Finite-size gap criteria for a qutrit chain with a matrix-product ground state

On an infinite chain with the states |0⟩, |1⟩, |2⟩, Ω has amplitudes ⋯A(s₁)A(s₂)⋯, where
A(0) = [[1,1], [1,1]]
A(1) = [[1,0], [2,−1]]
A(2) = [[1,2], [−2,1]]
In H = Σhᵢ, each h projects 2 adjacent sites on the kernel of their density matrix in Ω. Bound the bulk gap Δ.

All bounds are rounded outwards (lower ones down, upper ones up). The percentage width comes from the printed bounds, as does the percentage after “at least”, which is rounded down.

The entries of A(s₁)A(s₂) give the 2-site states that occur in Ω:
(1,1): 2|00⟩ + 3|01⟩ − |02⟩ + |10⟩ + |11⟩ + |12⟩ + 3|20⟩ + 5|21⟩ − 3|22⟩
(1,2): 2|00⟩ − |01⟩ + 3|02⟩ + |10⟩ + 2|12⟩ + 3|20⟩ − 2|21⟩ + 4|22⟩
(2,1): 2|00⟩ + 3|01⟩ − |02⟩ + |10⟩ + 4|12⟩ − |20⟩ − 4|22⟩
(2,2): 2|00⟩ − |01⟩ + 3|02⟩ + |10⟩ + |11⟩ + 3|12⟩ − |20⟩ − |21⟩ − 3|22⟩
They span 4 of 9 dimensions. Products of length 2 span all 2×2 matrices and 3 sites have exactly 4 zero-energy states. So on any longer stretch those differ only by their end indices, and Ω is the infinite chain's only one. The range of h is the orthogonal complement, spanned by these vectors:
|00⟩ − |01⟩ − |02⟩
|00⟩ − 2|10⟩
|10⟩ − |11⟩ − |12⟩ + |20⟩ − |21⟩ − |22⟩
|01⟩ + |10⟩ + 2|11⟩ − |12⟩ − |21⟩
2|00⟩ + |01⟩ + |02⟩ − |11⟩ − |12⟩ − 2|20⟩ + |21⟩ + |22⟩

H² is H plus anticommutators, and only those of overlapping terms can be negative. Projectors obey {h₁,h₂} ≥ −c(h₁ + h₂), where c² is the largest eigenvalue x < 1 of h₁h₂. Its distinct blocks with such an x above 0:
On the 27 states connected to |000⟩ h₁ and h₂ have ranks 15 and 15; x = 0.858
So c ≤ 0.927: H² ≥ (1 − 2c)H has coefficient −0.854 and fails.

Finite-size criteria. Let εₘ be the least nonzero level of m consecutive terms. Here ε₅ ≥ 0.0673, so for weights wⱼ the translates of (Σwⱼhⱼ)² sum to at least ε₅(Σwⱼ)²H/5, by Cauchy–Schwarz. That sum counts the products of terms n apart with weight qₙ = Σwⱼwⱼ₊ₙ. Compared with q₁H², it lacks only products of commuting terms, which are ≥ 0, and h² = h bounds its excess.
Knabe's flat weights: w = (1, 1, 1, 1, 1), q = (5, 4, 3, 2, 1), so 4H² + H ≥ (5²/5)·0.0673H, which is empty unless ε₅ > 1/5.
Gosset and Mozgunov's j(m + 1 − j): w = (5, 8, 9, 8, 5), q = (259, 224, 154, 80, 25), so 224H² + 35H ≥ (35²/5)·0.0673H, which is empty unless ε₅ > 1/7.

The transfer map E(X) = ΣA(s)XA(s)ᵀ is [[3,3,3,5], [1,1,−3,3], [1,−3,1,3], [9,−3,−3,3]] on X₁₁,X₁₂,X₂₁,X₂₂. From (x − 4)(x − 10)(x² + 6x + 24) = 0 its top eigenvalue is λ = 10, with left eigenvector L = [[17,1], [1,13]] and right R = [[3,1], [1,3]]. The next in modulus is 4.90e^(±0.71πi), so the correlation length is 1.40.

One site has density matrix [[64,32,40], [32,51,−15], [40,−15,115]]/230. A single mode Σₓe^(ikx)(Oₓ − ⟨O⟩)Ω is orthogonal to Ω, so Δ is at most its energy f/S, where f and S are the Fourier sums over all x of ⟨O₀†HOₓ⟩ and of the connected Cₓ = ⟨O₀†Oₓ⟩. Cₓ and S come from unrounded values:
O | ⟨O⟩ | C₀, C₁, C₂ | f | k | S | Δ ≤
|0⟩⟨0| | 32/115 | 0.201, 0.0339, −0.0106 | 0.230 + 0.0723 cos k | π/2 | 0.228 | 1.01
|0⟩⟨1| | 16/115 | 0.202, 0.00847, 0.00777 | 0.1919 − 0.005728 cos k | 0 | 0.2256 | 0.826
|0⟩⟨2| | 4/23 | 497/1058, 12/2645, 58/2645 | 0.515 + 0.0117 cos k | 0 | 0.562 | 0.938
|1⟩⟨0| | 16/115 | 0.259, 0.00847, 0.00777 | 0.318 + 0.0323 cos k | π | 627/2300 | 1.05
|1⟩⟨1| | 51/230 | 0.173, −0.0392, 0.0144 | 0.1813 − 0.01114 cos k | π | 613/2300 | 0.723
|1⟩⟨2| | −3/46 | 0.496, 6/2645, −0.00817 | 0.664 + 0.111 cos k | 2π/3 | 0.540 | 1.13
|2⟩⟨0| | 4/23 | 656/2645, 12/2645, 58/2645 | 0.116 − 0.00264 cos k | 0 | 0.340 | 0.334
|2⟩⟨1| | −3/46 | 0.217, 6/2645, −0.00817 | 0.103 + 0.0126 cos k | 2π/3 | 0.261 | 0.371
|2⟩⟨2| | 1/2 | 1/4, −2/115, 16/575 | 0.198 + 0.0156 cos k | π | 33/92 | 0.509
Optimizing a plane wave of one tensor B that replaces the A's on 1, 2, 3, 4, 5 sites (8, 24, 72, 216, 648 parameters, 2 s) gives Δ ≤ 0.0654, 0.0594, 0.0589, 0.0587, 0.0587 at k = 35π/48.

The lower bounds from each length follow, but no length makes a finite-size criterion positive. A semidefinite program also finds a γ for which H² − γH splits into positive m-term pieces and positive distant products, so Δ ≥ γ.
m | largest matrix | εₘ ≥ | unknowns in the program | γ | seconds
2 | 27 | 0.0736 | 15 | fails (≈ −0.17) | 0.01
3 | 81 | 0.0733 | 276 | 0.0259 | 0.1
4 | 243 | 0.0696 | 3003 | 0.0523 | 9
5 | 729 | 0.0673 | – | not run | 0.6

So 0.0523 ≤ Δ ≤ 0.0587, a width of 11% of the upper bound. The level ε₅ exceeds Δ by at least 14%.

Multiplying A(0) by t and rebuilding h gives these brackets, from γ on 3 terms and B on 4 sites:
t | correlation length | Δ
1/3 | 2.57 | 0 to 0.00351
1/2 | 2.26 | 0 to 0.00933
1 | 1.40 | 0.0259 to 0.0587
2 | 0.635 | 0.196 to 0.201
3 | 0.440 | 0.235 to 0.236